Choosing N-representability conditions beyond P, Q and G: 10 electrons in 8 orbitals of the anion CO[O-] with its C–O2 bond stretched to 2.25 Å

The anion CH₃O₂⁻ (SMILES CO[O-], with its heavy atoms numbered from the left), with its C–O2 bond stretched from 1.37 to 2.25 Å. Its heavy atoms lie in the xy plane. Bond lengths in Å: O2–O3 1.44; C–H6 1.11. We keep 10 electrons in 8 localized RHF/6-31G orbitals, and freeze the other 16. Filled in the mean field: 1 = σ(O2–O3), 2 = σ(C–H6), 3 = σ(C–O2), 4 = pz(O2), 5 = p(O3). Empty: 6 = σ*(C–O2), 7 = σ*(O2–O3), 8 = σ*(C–H6).

H = Σ h_pq E_pq + ½ Σ (pq|rs)(E_pq E_rs − δ_qr E_ps), where E_pq = a_p†a_q + b_p†b_q, and a and b annihilate up and down electrons. Our bounds are for this finite model, defined by these rounded integrals, with h_pq = h_qp, (pq|rs) = (qp|rs) = (rs|pq) and all others zero. Repulsion integrals under 15 were replaced by their mean field. All energies are in millihartree.
h11 = −4676, h22 = −2944, h33 = −3531, h44 = −4240, h55 = −3422, h66 = −3627, h77 = −3742, h88 = −2104, h12 = −7, h13 = 6, h15 = 11, h17 = −365, h23 = −75, h24 = −9, h25 = 1, h26 = −126, h28 = −219, h35 = −247, h36 = 642, h37 = −90, h38 = −54, h56 = 144, h67 = −23, h68 = −19, h78 = −6
(11|11) = 746, (11|22) = 192, (11|33) = 400, (11|44) = 622, (11|55) = 505, (11|66) = 478, (11|77) = 670, (11|88) = 191, (22|22) = 673, (22|33) = 341, (22|44) = 199, (22|55) = 176, (22|66) = 315, (22|77) = 178, (22|88) = 625, (33|33) = 492, (33|44) = 449, (33|55) = 272, (33|66) = 480, (33|77) = 346, (33|88) = 347, (44|44) = 802, (44|55) = 342, (44|66) = 529, (44|77) = 519, (44|88) = 200, (55|55) = 686, (55|66) = 333, (55|77) = 596, (55|88) = 175, (66|66) = 521, (66|77) = 425, (66|88) = 321, (77|77) = 712, (77|88) = 178, (88|88) = 627
(13|13) = 20, (14|14) = 43, (15|15) = 24, (16|16) = 22, (17|17) = 209, (23|23) = 17, (26|26) = 16, (28|28) = 157, (34|34) = 17, (35|35) = 16, (36|36) = 183, (38|38) = 16, (46|46) = 23, (47|47) = 22, (56|56) = 61, (57|57) = 29, (67|67) = 19, (68|68) = 15
(11|17) = 75, (11|26) = 19, (11|28) = 18, (11|35) = 51, (11|36) = −172, (11|37) = 22, (11|67) = 17, (22|17) = 15, (22|35) = −31, (22|36) = 115, (22|38) = 27, (22|56) = −41, (33|13) = 20, (33|17) = 88, (33|23) = 20, (33|26) = 22, (33|28) = 70, (33|56) = −62, (44|17) = 188, (44|26) = 22, (44|28) = 22, (44|35) = 62, (44|36) = −209, (44|56) = −57, (44|67) = 22, (55|13) = −21, (55|17) = −141, (55|36) = −66, (55|37) = 33, (55|56) = 125, (66|17) = 104, (66|26) = 20, (66|28) = 65, (66|35) = 21, (66|36) = −72, (66|56) = −53, (77|13) = −19, (77|17) = −47, (77|26) = 15, (77|35) = 34, (77|36) = −137, (77|37) = 31, (77|56) = 64, (77|67) = 20, (88|17) = 16, (88|35) = −32, (88|36) = 120, (88|38) = 19, (88|56) = −43
(13|16) = −18, (13|17) = 19, (13|67) = −15, (14|47) = 29, (15|57) = −20, (15|67) = −15, (16|67) = 15, (17|35) = 25, (17|36) = −71, (17|37) = −20, (17|56) = −82, (23|26) = 15, (28|36) = 41, (28|56) = −15, (34|46) = −19, (35|36) = −51, (36|67) = −17, (38|68) = 15

How cheaply can we bound the energy E of the lowest singlet to within 0.4? The variational 2-RDM (two-electron reduced density matrix) lower bound, or bootstrap, is a semidefinite program. Its unknowns are the one- and two-body moments (expectation values), and it minimizes ⟨H⟩ under conditions that the true state meets. The moments that it finds, the minimizer, need not be those of any state. They can be taken real, and averaged over spin rotations. We start with the sum rules ⟨N⟩ = 10, ⟨E_pq N⟩ = 10⟨E_pq⟩ and ⟨S²⟩ = 0, and with ⟨O†O⟩ ≥ 0 for every O that removes two electrons (the P condition), adds two (Q) or moves one (G). At each step we try further conditions, going on to larger ones, up to a limit, if none gains much. We shortlist them by their results, and from that list keep the cheapest that meets the target, or else the cheapest that gains at least nine tenths as much as the best.

For orbital 1, say, α1 = a1†a1, β1 = b1†b1, α1′ = 1 − α1, n1 = E11, m1 = 2 − n1, S1 is its spin, and z1, s1 and d1 project on zero, single and double occupation. A configuration lists the number of electrons in each orbital. The upper bound comes from a trial state, here the lowest singlet eigenvector, at −20652.822. Its main configurations, with their weights rounded down, are 22222000 81.6%, 22022200 7.7%, 12221110 2.0%, 22221100 1.5%, 22121200 1.2%, 02222020 1.1%. Numbers are computed in floating point unless they are called proved. Proved bounds are rounded outwards. Unproved energies and gains can be off by 1 in their last digit, as we round them so that they add up. Working uses the printed numbers, an expectation value given without working uses the unrounded moments, and a 0 may be a small number rounded.

Step 1. P, Q and G give −20664.529, which leaves a gap of 11.707. We show a few of the moments, rounded, in units of 10⁻⁴. We mostly pick ones that differ a lot from the trial state's, or that a test below depends on.
moment | meaning | trial state | minimizer
m5 | holes in p(O3) | 774 | 1147
n7 | electrons in σ*(O2–O3) | 678 | 941
m2n8 | holes in σ(C–H6) times electrons in σ*(C–H6) | 356 | 406
m3n8 | holes in σ(C–O2) times electrons in σ*(C–H6) | 50 | 350
S5·S6 | spin correlation of p(O3) and σ*(C–O2) | −282 | −467
E65 | an electron from p(O3) to σ*(C–O2) | −1648 | −1894
E71 | an electron from σ(O2–O3) to σ*(O2–O3) | −1172 | −1238
Against the trial state, the minimizer changes the terms of H that move no electrons by +25.14. Among the others, it saves most on moving an electron from p(O3) to σ*(C–O2) (−8.23), then an electron from σ(O2–O3) to σ*(O2–O3) (−5.79), then a pair from σ(O2–O3) to σ*(O2–O3) (−5.25).
With K = n6 + n7 + n8 electrons excited, ⟨K(K − 1)⟩/⟨K⟩ would be 1 for double excitations alone. It is 1.06 in the trial state and 1.31 in the minimizer, whose excitations come in larger bunches.

To find the numbered tests, we scan thousands of simple inequalities at the minimizer, and pick a few that it breaks, favouring short ones with a large estimated gain. For contrast, we sometimes add one that it meets.

(1) An odd number of electrons in σ(C–H6), σ(C–O2) and σ*(C–H6) leaves a net spin. With Y = m2 + m3 − n8 − 1 and T = S2 − S3 + S8, Y + 2Tz is odd, so its square is at least 1, and averaging over rotations gives 3Y² + 4T² ≥ 3.
⟨Y²⟩ = ⟨1 − m2 − m3 + 3 n8 + 2 z2 + 2 z3 + 2 d8 + 2 m2m3 − 2 m2n8 − 2 m3n8⟩ = 10000 − 240 − 1930 + 3(246) + 2(97) + 2(834) + 2(104) + 2(90) − 2(406) − 2(350) = 9306
⟨T²⟩ = ⟨¾ s2 + ¾ s3 + ¾ s8 − 2 S2·S3 + 2 S2·S8 − 2 S3·S8⟩ = ¾(46) + ¾(261) + ¾(38) − 2(−10) + 2(−17) − 2(6) ≈ 233
⟨3Y² + 4T² − 3⟩ = 3(9306) + 4(233) − 30000 = −1150, which is impossible. The trial state gives 182.

Erdahl's T2 condition is ⟨O†O + OO†⟩ ≥ 0 for any sum O of products of a creator followed by two annihilators. The three-body terms cancel. Braces limit O to some orbitals. Three sets in braces give the orbitals for each of O's three factors. Doublet or quartet limits O to that spin. We can ask that a few orbitals have a positive reduced density matrix, with only the electron numbers and spins that the other orbitals can complete. Its higher moments are new unknowns, shared with any other condition on those orbitals. Occupation probabilities are only the diagonal of a density matrix: each pattern of up and down electrons on the orbitals gets a nonnegative probability.
A condition's cost is its number of Lagrange multipliers: one for an equation or inequality, and r(r + 1)/2 for each spin block with r rows, which makes 6304 for P, Q and G. Its least eigenvalue is that of its matrix at the current minimizer, in the moments' units, with a row for each distinct product of operators. Its gain is the rise in the bound when we add it and solve again. A density matrix has a row for each allowed state. Higher moments are chosen to make the least eigenvalue as large as possible, even where kept conditions share them.
To search for good orbitals for a type of condition, we estimate the gains of many choices, solve with up to three of the most promising, and list the best. Other candidates may just take the orbitals of a numbered test. In all we solve with 12 conditions, and list 8.
condition | cost | least eigenvalue | gain
(1) alone | 1 | – | 0.696
occupation probabilities of {2,6,8} | 36 | −2.9 | 0.354
density matrix of {2,6,8} | 105 | −3.7 | 0.700
quartet T2 on {2,5,6,8} | 300 | −66 | 0.968
density matrices of all pairs | 420 | −4.0 | 0.063
density matrices of {1,3,7}, {1,6,7}, {2,6,8} and {3,5,6} | 420 | −4.4 | 1.780
quartet T2 on {1,3,5,6}†{1,5,6,7}{3,5,6,7} | 820 | −98 | 3.099
T2 on {1,3,5,6}†{1,5}{1,6,7} | 1200 | −77 | 1.666
We keep quartet T2 on {1,3,5,6}†{1,5,6,7}{3,5,6,7}, and the gap falls to 8.608.

Step 2.
moment | meaning | trial state | minimizer
m5 | holes in p(O3) | 774 | 1006
n7 | electrons in σ*(O2–O3) | 678 | 876
m2n8 | holes in σ(C–H6) times electrons in σ*(C–H6) | 356 | 400
m3n8 | holes in σ(C–O2) times electrons in σ*(C–H6) | 50 | 269
E71 | an electron from σ(O2–O3) to σ*(O2–O3) | −1172 | −1215
⟨K(K − 1)⟩/⟨K⟩ is 1.31, against 1.06 in the trial state.

T1 is like T2, but for products of three annihilators.
(2) This tests the amplitude for moving an electron from σ(C–H6) to σ(C–O2) with the T1 operators u = a2b3a8 and v = a3b3a8, writing (u,v) for ⟨u†v + vu†⟩.
(u,u) = ⟨α2β3α8 + α2′β3′α8′⟩ = ⟨½ n8 + ¼ m2m3 − ¼ m2n8 − ¼ m3n8 − ⅓ S2·S3 + ⅓ S2·S8 − ⅓ S3·S8⟩ = ½(238) + ¼(121) − ¼(400) − ¼(269) − ⅓(−19) + ⅓(−17) − ⅓(5) = −19, which is already impossible
(v,v) = ⟨α3β3α8 + α3′β3′α8′⟩ = ⟨½ n8 + z3 − ½ m3n8⟩ = ½(238) + 828 − ½(269) = 812.5
(u,v) = ⟨−a3†a2β3′ + a3†a2α8⟩ = ⟨−½ m3E32 + ⅙ E32n8 − ⅙ E82E38⟩ = −½(237) + ⅙(29) − ⅙(−10) = −112
For O = 7u + v, (O,O) = 49(−19) + 812.5 + 14(−112) = −1686.5, which is impossible. The trial state gives 223.

(3) An odd number of electrons in σ(C–H6), σ(C–O2) and σ*(C–H6) leaves a net spin. With Y = m2 + m3 − n8 − 1 and T = S2 + S3 + S8, Y + 2Tz is odd, so 3Y² + 4T² ≥ 3.
⟨Y²⟩ = ⟨1 − m2 − m3 + 3 n8 + 2 z2 + 2 z3 + 2 d8 + 2 m2m3 − 2 m2n8 − 2 m3n8⟩ = 10000 − 244 − 1940 + 3(238) + 2(95) + 2(828) + 2(101) + 2(121) − 2(400) − 2(269) = 9482
⟨T²⟩ = ⟨¾ s2 + ¾ s3 + ¾ s8 + 2 S2·S3 + 2 S2·S8 + 2 S3·S8⟩ = ¾(53) + ¾(284) + ¾(37) + 2(−19) + 2(−17) + 2(5) = 218.5
⟨3Y² + 4T² − 3⟩ = 3(9482) + 4(218.5) − 30000 = −680, which is impossible. The trial state gives 6.7.

We solve with 13 conditions, and list 10.
condition | cost | least eigenvalue | gain
(3) alone | 1 | – | 0.349
(2) alone | 1 | – | 0.440
(3) for every choice of orbitals | 56 | – | 0.349
density matrix of {2,3,8} | 105 | −3.0 | 0.727
quartet T2 on {2,3,6,8} | 300 | −51 | 0.555
density matrices of {1,3,7}, {1,6,7}, {2,6,8} and {3,5,6} | 420 | −2.6 | 0.597
density matrices of {1,3,7}, {2,3,6}, {2,3,8} and {2,6,8} | 420 | −3.0 | 0.953
T2 on {2,3,5,6}†{2,8}{3,8} | 484 | −33 | 0.616
quartet T2 on {1,2,3,6}†{2,5,6,8}{3,5,6,8} | 820 | −53 | 0.599
density matrix of {2,3,6,8} | 902 | −1.3 | 1.563
We keep the density matrix of {2,3,6,8}, and the gap falls to 7.045.

Step 3.
moment | meaning | trial state | minimizer
m5 | holes in p(O3) | 774 | 931
n7 | electrons in σ*(O2–O3) | 678 | 838
m5n8 | holes in p(O3) times electrons in σ*(C–H6) | 21 | 77
E71 | an electron from σ(O2–O3) to σ*(O2–O3) | −1172 | −1204
E53m2 | an electron from σ(C–O2) to p(O3), times holes in σ(C–H6) | 20 | −22

(4) This tests the amplitude for moving an electron from σ(C–O2) to p(O3) with the T1 operators u = a2a3a8 and v = a2a5a8.
(u,u) = ⟨α2α3α8 + α2′α3′α8′⟩ = ⟨½ n8 + ¼ m2m3 − ¼ m2n8 − ¼ m3n8 + ⅓ S2·S3 + ⅓ S2·S8 + ⅓ S3·S8⟩ = ½(219) + ¼(82) − ¼(374) − ¼(88) + ⅓(−14) + ⅓(−20) + ⅓(−1) ≈ 2.8
(v,v) = ⟨α2α5α8 + α2′α5′α8′⟩ = ⟨½ n8 + ¼ m2m5 − ¼ m2n8 − ¼ m5n8 + ⅓ S2·S5 + ⅓ S2·S8 + ⅓ S5·S8⟩ = ½(219) + ¼(74) − ¼(374) − ¼(77) + ⅓(−3) + ⅓(−20) + ⅓(−7) = 5.25
(u,v) = ⟨−a5†a3α2′ + a5†a3α8⟩ = ⟨−⅙ E53m2 + ⅙ E53n8 − ⅙ E52E23 − ⅙ E83E58⟩ = −⅙(−22) + ⅙(55) − ⅙(−15) − ⅙(−34) = 21
For O = u − v, (O,O) = 2.8 + 5.25 − 2(21) ≈ −34, which is impossible. The trial state gives 0.5.

T2′ extends T2 by letting each of its two squares add its own single annihilators, on any of the same orbitals, to O.
We solve with 21 conditions, and list 12. From a long list like this one we also drop some at random, but never the best of all.
condition | cost | least eigenvalue | gain
(4) with any coefficients | 3 | −17 | 0.246
occupation probabilities of {1,6,7} | 36 | 0.21 | 0.000
quartet T2 on {2,3,5,8} | 300 | −19 | 0.167
density matrices of {1,3,7}, {1,6,7} and {4,5,6} | 315 | −1.9 | 0.277
quartet T2 on {1,5,7}†{1,5,6,7}{3,5,6,7} | 465 | −16 | 0.275
density matrix of {1,5,6,7} | 902 | −0.85 | 1.314
T2 on {1,5,7}†{1,3,7}{5,6,7} | 1626 | −13 | 0.190
density matrices of {1,3,6,7} and {1,5,6,7} | 1804 | −0.87 | 2.195
T2′ on {1,3,5,6}†{1,7}{1,5,6,7} | 1921 | −14 | 0.870
T1 on {2,3,4,5,6,7,8} | 6958 | −27 | 0.740
quartet T2 on {1,2,3,5,6,7}†{1,3,5,6,7,8}{2,3,5,6,7,8} | 8001 | −43 | 1.399
T2′ on {1,3,5,6,7} | 10455 | −77 | 3.068
We keep T2′ on {1,3,5,6,7}, and the gap falls to 3.977.

Step 4.
moment | meaning | trial state | minimizer
m2n7 | holes in σ(C–H6) times electrons in σ*(O2–O3) | 14 | 136
m5n8 | holes in p(O3) times electrons in σ*(C–H6) | 21 | 71
n7n8 | electrons in σ*(O2–O3) times electrons in σ*(C–H6) | 13 | 164
E71 | an electron from σ(O2–O3) to σ*(O2–O3) | −1172 | −1220
E53m2 | an electron from σ(C–O2) to p(O3), times holes in σ(C–H6) | 20 | −9
Against the trial state, the minimizer changes the terms of H that move no electrons by +9.28. Among the others, it saves most on moving an electron from σ(O2–O3) to σ*(O2–O3) (−2.63), then an electron from p(O3) to σ*(C–O2) (−1.48), then two electrons from σ(C–H6) and σ(C–O2) to σ*(C–O2) and σ*(C–H6) (−1.41).

(5) An orbital that is empty or doubly occupied acts as a spin ½ (Anderson's pseudospin), which adding a pair flips. W = ¼[(n4 − 1)(n5 − 1) + (E45² + E54²)] is a product of the pseudospins of pz(O2) and p(O3). It is ¼ or −¾ if neither is singly occupied, and otherwise 0. So W ≤ ¼(1 − s5).
⟨¼(1 − s5) − W⟩ = ⟨¼ m4 + ½ z5 − ¼ m4m5 − ½ E54²⟩ = ¼(77) + ½(124) − ¼(58) − ½(102) = 15.75, so it holds. The trial state gives 29.4.

(6) This tests the amplitude for moving an electron from σ(C–O2) to p(O3) with the T1 operators u = a2a5a8, v = a2a3a8 and w = a2a3a7.
(u,u) = ⟨α2α5α8 + α2′α5′α8′⟩ = ⟨½ n8 + ¼ m2m5 − ¼ m2n8 − ¼ m5n8 + ⅓ S2·S5 + ⅓ S2·S8 + ⅓ S5·S8⟩ = 0
(v,v) = ⟨α2α3α8 + α2′α3′α8′⟩ = ⟨½ n8 + ¼ m2m3 − ¼ m2n8 − ¼ m3n8 + ⅓ S2·S3 + ⅓ S2·S8 + ⅓ S3·S8⟩ = 2
(w,w) = ⟨α2α3α7 + α2′α3′α7′⟩ = ⟨½ n7 + ¼ m2m3 − ¼ m2n7 − ¼ m3n7 + ⅓ S2·S3 + ⅓ S2·S7 + ⅓ S3·S7⟩ = 311
(u,v) = ⟨−a5†a3α2′ + a5†a3α8⟩ = ⟨−⅙ E53m2 + ⅙ E53n8 − ⅙ E52E23 − ⅙ E83E58⟩ = 15
(u,w) = ⟨a5†a8†a7a3⟩ = ⟨⅙ E53E87 − ⅙ E83E57⟩ = −5
(v,w) = ⟨a8†a7 − a8†a7α2′ − a8†a7α3′⟩ = ⟨½ E87 − ⅙ E87m2 − ⅙ E87m3 − ⅙ E82E27 − ⅙ E83E37⟩ = 13
For O = 16u − 15v + w, (O,O) = 256(0) + 225(2) + 311 − 480(15) + 32(−5) − 30(13) = −6989, which is impossible. The trial state gives 405.

We solve with 12 conditions, and list 10.
condition | cost | least eigenvalue | gain
(6) alone | 1 | – | 0.213
T1 on {2}{3,5}{7,8} | 46 | −15 | 0.247
(5) for every choice of orbitals | 56 | – | 0.000
density matrices of {1,3,6,7} and {1,5,6,7} | 1804 | −0.27 | 0.668
density matrices of {1,4,5,7} and {2,3,5,8} | 1804 | −0.35 | 0.503
quartet T2 on {1,2,3,5,6,7}†{1,6,7,8}{2,6,7,8} | 1830 | −20 | 0.122
T2 on {1,2,3,6,7,8}†{2,8}{1,2,7} | 2676 | −20 | 0.029
all of T1 | 15792 | −43 | 0.849
quartet T2 | 25200 | −45 | 0.629
T2′ on {1,2,3,5,6,7,8}†{1,2,3,5,6}{2,3,5,6,7,8} | 61873 | −120 | 1.882
We keep T2′ on {1,2,3,5,6,7,8}†{1,2,3,5,6}{2,3,5,6,7,8}, and the gap falls to 2.095.

In one more step we solve with 5 conditions, but the one that we would keep narrows the gap by only 3%. We stop without it.

These four additions cost 74050, and fall short of the target. Leaving out each addition in turn would lose 0.000, 0.055, 1.141 and 1.882. For comparison, P, Q and G would leave 6.374 with all of T1 at a cost of 15792, or 1.370 with all of T2′ at a cost of 164856.

For the conditions that we kept, the Lagrange multipliers write H as a constant plus terms with nonnegative expectation values (a sum-of-squares certificate, too long to print). Rounding them and the trial state, checking in exact arithmetic and rounding the result outwards proves −20654.918 ≤ E ≤ −20652.822.
Evaluating the certificate in the trial state shows where the remaining gap is, rounded so as to add up: 0.232 in Q, 0.878 in G, 0.012 in the density matrix of {2,3,6,8}, 0.423 in T2′ on {1,3,5,6,7} and 0.550 in T2′ on {1,2,3,5,6,7,8}†{1,2,3,5,6}{2,3,5,6,7,8}. The other conditions have under 0.001 each.